Local energies for the Bose–Hubbard model on a graph of eight sites and 15 bonds

The bonds ⟨ij⟩ are 1–2, 1–3, 2–3, 2–4, 2–5, 2–6, 3–5, 3–6, 3–7, 3–8, 4–5, 4–6, 5–6, 5–7, 6–8. N bosons have H = −Σ t(bᵢ†bⱼ + bⱼ†bᵢ) + Σ U nᵢ(nᵢ − 1)/2. Enclose the lowest eigenvalue E₀ for
  (a) N = 2; t = 1; U = −1
  (b) N = 2; t = 3; U = −2

Bounds are rounded outwards (lower ones down, upper ones up). Percentages come from the rounded numbers as printed.

(a) Use the symmetric wavefunction ψ of the N positions, labelled by the sites' occupations. A hop from a site with n bosons then carries a factor n. No off-diagonal element is positive, so by Perron–Frobenius some ground state is nonnegative and has every symmetry. Up to the site permutations (1 7 8)(2 5 6) and (1 7)(2 5), the amplitudes (with their weights) are ψ₁ on 20000000 (3), ψ₂ on 11000000 (6), ψ₃ on 10100000 (6), ψ₄ on 10010000 (6), ψ₅ on 10001000 (12), ψ₆ on 10000010 (6), ψ₇ on 02000000 (3), ψ₈ on 01100000 (6), ψ₉ on 01010000 (6), ψ₁₀ on 01001000 (6), ψ₁₁ on 00200000 (1), ψ₁₂ on 00110000 (2), ψ₁₃ on 00020000 (1). The weight w counts the configurations that share an amplitude, times N!/Π nᵢ!. H is symmetric for the squared norm Σ wψ², and ⟨H⟩ = Σ wψ(Hψ)/Σ wψ². On the amplitudes, H acts as
  (Hψ)₁ = −ψ₁ − 2ψ₂ − 2ψ₃
  (Hψ)₂ = −ψ₁ − ψ₃ − ψ₄ − 2ψ₅ − ψ₇ − ψ₈
  (Hψ)₃ = −ψ₁ − ψ₂ − 2ψ₅ − 2ψ₆ − ψ₈ − ψ₁₁
  (Hψ)₄ = −ψ₂ − 2ψ₅ − ψ₉ − ψ₁₂
  (Hψ)₅ = −ψ₂ − ψ₃ − ψ₄ − ψ₅ − ψ₆ − ψ₈ − ψ₁₀
  (Hψ)₆ = −2ψ₃ − 2ψ₅
  (Hψ)₇ = −2ψ₂ − ψ₇ − 2ψ₈ − 2ψ₉ − 4ψ₁₀
  (Hψ)₈ = −ψ₂ − ψ₃ − 2ψ₅ − ψ₇ − 2ψ₈ − 2ψ₁₀ − ψ₁₁ − ψ₁₂
  (Hψ)₉ = −ψ₄ − ψ₇ − 2ψ₉ − 2ψ₁₀ − ψ₁₂ − ψ₁₃
  (Hψ)₁₀ = −2ψ₅ − 2ψ₇ − 2ψ₈ − 2ψ₉ − 2ψ₁₀
  (Hψ)₁₁ = −6ψ₃ − 6ψ₈ − ψ₁₁
  (Hψ)₁₂ = −3ψ₄ − 3ψ₈ − 3ψ₉
  (Hψ)₁₃ = −6ψ₉ − ψ₁₃
The row sums are −5, −7, −8, −5, −7, −4, −11, −11, −8, −10, −13, −9, −7, so E₀ ≥ −13 (Gershgorin).

For any positive ψ, the lowest level is a weighted average of the entry-by-entry ratios Hψ/ψ, as the overlap of ψ with that nonnegative ground state shows. So the least ratio is a lower bound (Barta), while ⟨H⟩ is an upper bound. ψ = (1, 2, 2, 2, 2, 1, 5, 4, 3, 4, 5, 3, 3) gives Hψ = (−9, −18, −18, −12, −17, −8, −39, −37, −27, −36, −41, −27, −21), with ratios −9, −9, −9, −6, −8.5, −8, −7.8, −9.25, −9, −9, −8.2, −9, −7. The least gives E₀ ≥ −37/4 = −9.25, and ⟨H⟩ = (−27 − 216 − 216 − 144 − 408 − 48 − 585 − 888 − 486 − 864 − 205 − 162 − 63)/(3 + 24 + 24 + 24 + 48 + 6 + 75 + 96 + 54 + 96 + 25 + 18 + 9) = −2156/251 ≤ −8.5896.

ψ = (4, 7, 8, 5, 7, 4, 16, 15, 10, 14, 18, 11, 8) gives Hψ = (−34, −62, −66, −42, −60, −30, −136, −132, −88, −124, −156, −90, −68), with ratios of about −8.5, −8.86, −8.25, −8.4, −8.57, −7.5, −8.5, −8.8, −8.8, −8.86, −8.67, −8.18, −8.5. The least gives E₀ ≥ −62/7 ≥ −8.8572, and ⟨H⟩ = (−408 − 2604 − 3168 − 1260 − 5040 − 720 − 6528 − 11880 − 5280 − 10416 − 2808 − 1980 − 544)/(48 + 294 + 384 + 150 + 588 + 96 + 768 + 1350 + 600 + 1176 + 324 + 242 + 64) ≤ −8.6515.

Hence −8.8572 ≤ E₀ ≤ −8.6515, a gap of 2.7% of the trial energy's depth below the best unsymmetrized configuration (at −1). Numerically (uncertified) E₀ ≈ −8.6605, so the lower bound has 96% of the slack.

(b) Now
  (Hψ)₁ = −2ψ₁ − 6ψ₂ − 6ψ₃
  (Hψ)₂ = −3ψ₁ − 3ψ₃ − 3ψ₄ − 6ψ₅ − 3ψ₇ − 3ψ₈
  (Hψ)₃ = −3ψ₁ − 3ψ₂ − 6ψ₅ − 6ψ₆ − 3ψ₈ − 3ψ₁₁
  (Hψ)₄ = −3ψ₂ − 6ψ₅ − 3ψ₉ − 3ψ₁₂
  (Hψ)₅ = −3ψ₂ − 3ψ₃ − 3ψ₄ − 3ψ₅ − 3ψ₆ − 3ψ₈ − 3ψ₁₀
  (Hψ)₆ = −6ψ₃ − 6ψ₅
  (Hψ)₇ = −6ψ₂ − 2ψ₇ − 6ψ₈ − 6ψ₉ − 12ψ₁₀
  (Hψ)₈ = −3ψ₂ − 3ψ₃ − 6ψ₅ − 3ψ₇ − 6ψ₈ − 6ψ₁₀ − 3ψ₁₁ − 3ψ₁₂
  (Hψ)₉ = −3ψ₄ − 3ψ₇ − 6ψ₉ − 6ψ₁₀ − 3ψ₁₂ − 3ψ₁₃
  (Hψ)₁₀ = −6ψ₅ − 6ψ₇ − 6ψ₈ − 6ψ₉ − 6ψ₁₀
  (Hψ)₁₁ = −18ψ₃ − 18ψ₈ − 2ψ₁₁
  (Hψ)₁₂ = −9ψ₄ − 9ψ₈ − 9ψ₉
  (Hψ)₁₃ = −18ψ₉ − 2ψ₁₃
The row sums are −14, −21, −24, −15, −21, −12, −32, −33, −24, −30, −38, −27, −20, so E₀ ≥ −38.

ψ = (1, 2, 2, 2, 2, 1, 4, 4, 3, 4, 5, 3, 3) gives Hψ = (−26, −51, −54, −36, −51, −24, −110, −108, −78, −102, −118, −81, −60), with ratios −26, −25.5, −27, −18, −25.5, −24, −27.5, −27, −26, −25.5, −23.6, −27, −20. The least gives E₀ ≥ −55/2 = −27.5, and ⟨H⟩ = (−78 − 612 − 648 − 432 − 1224 − 144 − 1320 − 2592 − 1404 − 2448 − 590 − 486 − 180)/(3 + 24 + 24 + 24 + 48 + 6 + 48 + 96 + 54 + 96 + 25 + 18 + 9) ≤ −25.5957.

ψ = (4, 7, 8, 5, 7, 4, 15, 15, 10, 14, 18, 11, 8) gives Hψ = (−98, −183, −198, −126, −180, −90, −390, −393, −261, −366, −450, −270, −196), with ratios of about −24.5, −26.14, −24.75, −25.2, −25.71, −22.5, −26, −26.2, −26.1, −26.14, −25, −24.55, −24.5. The least gives E₀ ≥ −131/5 = −26.2, and ⟨H⟩ = (−1176 − 7686 − 9504 − 3780 − 15120 − 2160 − 17550 − 35370 − 15660 − 30744 − 8100 − 5940 − 1568)/(48 + 294 + 384 + 150 + 588 + 96 + 675 + 1350 + 600 + 1176 + 324 + 242 + 64) ≤ −25.7649.

Hence −26.2 ≤ E₀ ≤ −25.7649, a gap of 1.8% of the trial energy's depth below the best unsymmetrized configuration (at −2). Numerically E₀ ≈ −25.7909, so the lower bound has 94% of the slack.